Four electrons on a sphere

Four electrons move on a continuous sphere of radius R = 1 bohr. In units of R and ħ²/mR², and with angular momenta l, H = Σ½lᵢ² + ΣV over six pairs, with V = 1/r along the chord r. E is the lowest level of symmetry ³F°.

Bounds are rounded outwards (lower ones down, upper ones up). Gaps come from the printed numbers.

Shells l = 0, 1, 2, 3, … have energies 0, 1, 3, 6, … This symmetry first occurs in the configuration s²pd, and has 1, 2, 4, 4, 1, 5, 13, … multiplets at kinetic energies 4, 6, 7, 8, 9, 10, 11, … So r ≤ 2 gives E ≥ 4 + 6 × 0.5 = 7.

In Legendre polynomials 1/r = ΣPₖ and r = 4/3 − (4/5)P₁ − (4/21)P₂ − (4/45)P₃ − … By exchange symmetry and angular momentum J, that state and the first of some other symmetries have these numbers of pairs.
pair | J | ⟨1/r⟩ = ⟨P₀⟩ + ⟨P₁⟩ + … | ⟨r⟩ | ³F° | ¹F° | ⁵Fᵉ | ³D°
s², symmetric | 0 | 1 | 4/3 | 1 | 1 | 0 | 0
sp, antisymmetric | 1 | 1 − 1/3 = 2/3 | 8/5 | 3/2 | 3/2 | 2 | 5/2
sp, symmetric | 1 | 1 + 1/3 = 4/3 | 16/15 | 1/2 | 1/2 | 0 | 1/2
sd, antisymmetric | 2 | 1 + 0 − 1/5 = 4/5 | 48/35 | 3/2 | 3/2 | 1 | 0
sd, symmetric | 2 | 1 + 0 + 1/5 = 6/5 | 136/105 | 1/2 | 1/2 | 0 | 0
p², antisymmetric | 1 | 1 + 0 − 1/5 = 4/5 | 48/35 | 0 | 0 | 1 | 3/2
p², symmetric | 2 | 1 + 0 + 1/25 = 26/25 | 232/175 | 0 | 0 | 0 | 3/2
pd, antisymmetric | 2 | 1 + 1/5 − 1/5 − 3/35 = 32/35 | 128/105 | 0 | 0 | 2/3 | 0
pd, antisymmetric | 3 | 1 − 2/5 + 2/35 − 3/245 = 158/245 | 1208/735 | 1 | 0 | 4/3 | 0
pd, symmetric | 3 | 1 + 2/5 + 2/35 + 3/245 = 72/49 | 736/735 | 0 | 1 | 0 | 0
For ³F°, first order is 4 + 1 × (1.0000 + 1.0000 + 0.6667 + 1.2000 + 0.6000 + 0.6449), so E ≤ 9.112. Bazley's V ≥ Π(ΠV⁻¹Π)⁻¹Π, with Π projecting on this configuration, puts 1/⟨r⟩ for ⟨1/r⟩, giving 4 + 1 × (0.7500 + 0.9375 + 0.4688 + 1.0938 + 0.3860 + 0.6084) ≈ 8.245, but the untouched levels start at 6, so only that much is proved.

Projecting V + c on all products under a kinetic cut leaves the others above cut − 6c. For example 1/(V + 3) ≈ 0.258 − 0.0460P₁ − 0.0321P₂ − 0.0239P₃ − … Against Rayleigh–Ritz there, relative to the Coulomb shift 4.83:
cut | multiplets | c | lower | upper | gap | time
7 | 3 | 0 | 7.000 | 9.021 | 42% | 20 ms
8 | 7 | 0 | 8.000 | 8.935 | 19% | 50 ms
11 | 17 | 0.3 | 8.654 | 8.869 | 4.5% | 70 ms
16 | 60 | 1.1 | 8.726 | 8.840 | 2.4% | 0.19 s
21 | 140 | 2 | 8.751 | 8.830 | 1.6% | 0.55 s
27 | 304 | 3 | 8.766 | 8.825 | 1.2% | 2.5 s
At the last cut c = 0 would give 8.736. Altogether 8.766 ≤ E ≤ 8.825. In the trial state's main configurations, the projected (and trial) state has weight 0.947 (0.934) in s²pd, 0.025 (0.030) in p³d, 0.015 (0.020) in spd², 0.009 (0.010) in sp²f and 0.001 (0.002) in pd³, and its pairs average P₁ ≈ −0.171 (−0.175), P₂ ≈ −0.047 (−0.051) and P₃ ≈ −0.005 (−0.007).

The same method encloses those other symmetries' lowest levels.
symmetry | first in | first order | lowest level | against E
¹F° | s²pd | 4 + 1 × (1.0000 + 1.0000 + 0.6667 + 1.2000 + 0.6000 + 1.4694) ≈ 9.936 | [9.36, 9.51] | 0.535 to 0.744 above
⁵Fᵉ | sp²d | 5 + 1 × (1.3333 + 0.8000 + 0.8000 + 0.6095 + 0.8599) ≈ 9.403 | [9.3512, 9.3565] | 0.5262 to 0.5905 above
³D° | sp³ | 3 + 1 × (1.6667 + 0.6667 + 1.2000 + 1.5600) ≈ 8.093 | [7.712, 7.771] | 0.995 to 1.113 below